Anisotropic two-photon Rabi model: lowest level of a sector

A doublet (σz = ±1, σ₊ = σ₋† = |↑⟩⟨↓|) couples to an untruncated oscillator a. In units of a's quantum,
H = a†a + σz + 0.3(a²σ₊ + a†²σ₋) + 0.2(a†²σ₊ + a²σ₋).
Enclose the lowest energy E among the states that H connects to |0,↓⟩ (no quanta).

Bounds are rounded outwards (lower ones down, upper ones up). Gaps, misses and percentage errors come from the printed numbers.

a²σ₊ annihilates |0,↓⟩, and a†²σ₊ and a†²σ₋ alternately generate |0,↓⟩, |2,↑⟩, |4,↓⟩, |6,↑⟩, |8,↓⟩, …. In this chain d(n) = ⟨n|H|n⟩ and β(n) = ⟨n−1|H|n⟩², counting sites from 0.
|4j,↓⟩: d(2j) = 4j − 1, β(2j) = 0.09(4j)(4j−1).
|4j+2,↑⟩: d(2j+1) = (4j+2) + 1 = 4j + 3, β(2j+1) = 0.04(4j+2)(4j+1).
Thus d = −1, 3, 3, 7, 7, 11, 11, 15, … and β = 0, 0.08, 1.08, 1.2, 5.04, 3.6, 11.88, 7.28, ….

For any weight q > 0, a link can lower the energy by at most qψ(n)² + (β/q)ψ(n−1)², by a completed square. So H ≥ diag R, with R(n) = d(n) − q(n) − β(n+1)/q(n+1) and q(0) = 0. The weights q(2j) = 0.8(4j) and q(2j+1) = 0.8(4j+2) give
R(2j) = 4j − 1 − 0.8(4j) − 0.05(4j+1) = 0.6j − 1.05,
R(2j+1) = 4j + 3 − 0.8(4j+2) − 0.1125(4j+3) = 0.35j + 1.0625.
So R = −1.05, 1.0625, −0.45, 1.4125, 0.15, … and E ≥ R(0) = −1.05.

Now keep sites 0 to 3 exact. Beyond site 3, R(n) ≥ R(4) = 0.15 ≥ x = −1.0215, so there the pivots of H − x, eliminated inwards by p(n) = d(n) − x − β(n+1)/p(n+1), are at least q(n). From q(4) = 6.4, rounding down:
p(3): 8.0215 − 5.04/6.4 → 7.234
p(2): 4.0215 − 1.2/7.234 → 3.8556
p(1): 4.0215 − 1.08/3.8556 → 3.7413
p(0): 0.0215 − 0.08/3.7413 → 0.0001
All are positive, so E ≥ −1.0215. The state ψ = (50, −4, 1) has Σψ² = 2517 and Σdψ² = −2500 + 48 + 3 = −2449, and the links subtract 2(200√0.08 + 4√1.08) ≥ 121.45, so ⟨H⟩ ≤ (−2449 − 121.45)/2517 ≤ −1.0212.

The coupling lowers the level by S = d(0) − E ≈ 0.0214. Each row is a separate certificate, whose pivots keep more digits than the worked ones.
last site kept | lower (pivots) | upper (chain cut there) | gap/S | time
1 | −1.0218 | −1.0199 | 0.089 | 3 ms
2 | −1.02142 | −1.02131 | 0.0051 | 3 ms
3 | −1.0213832 | −1.0213764 | 3.2e-4 | 3 ms
4 | −1.02138202 | −1.02138167 | 1.6e-5 | 3 ms
5 | −1.021381925 | −1.021381898 | 1.3e-6 | 4 ms

The bound −1.05 misses by 134% of S, of which 43% is ⟨R⟩ − R(0) and 57% the dropped squares. Uncertified, ⟨a†a⟩ ≈ 0.0131 and ⟨σz⟩ ≈ −0.989.

Second-order perturbation theory about site 0 gives −1 − 0.08/4 ≈ −1.02000, which is too high by 6.5% of S. Fourth order adds (0.08/4²)(0.08/4 − 1.08/4) ≈ −0.00125, and the sum, −1.02125, is too high by 0.62% of S. Without the odd links (rotating-wave approximation) the lowest level is the unpaired |0,↓⟩, at −1, which is too high by 100% of S.

With the couplings scaled by λ, new round weights, and the miss and S taken from each row's upper bound:
λ | bound from the least R | E | its miss/S
0.25 | −1.00313 | [−1.00126, −1.00125] | 150%
0.5 | −1.01250 | [−1.00508, −1.00507] | 147%
1.5 | −1.1440 | [−1.0532, −1.0531] | 171%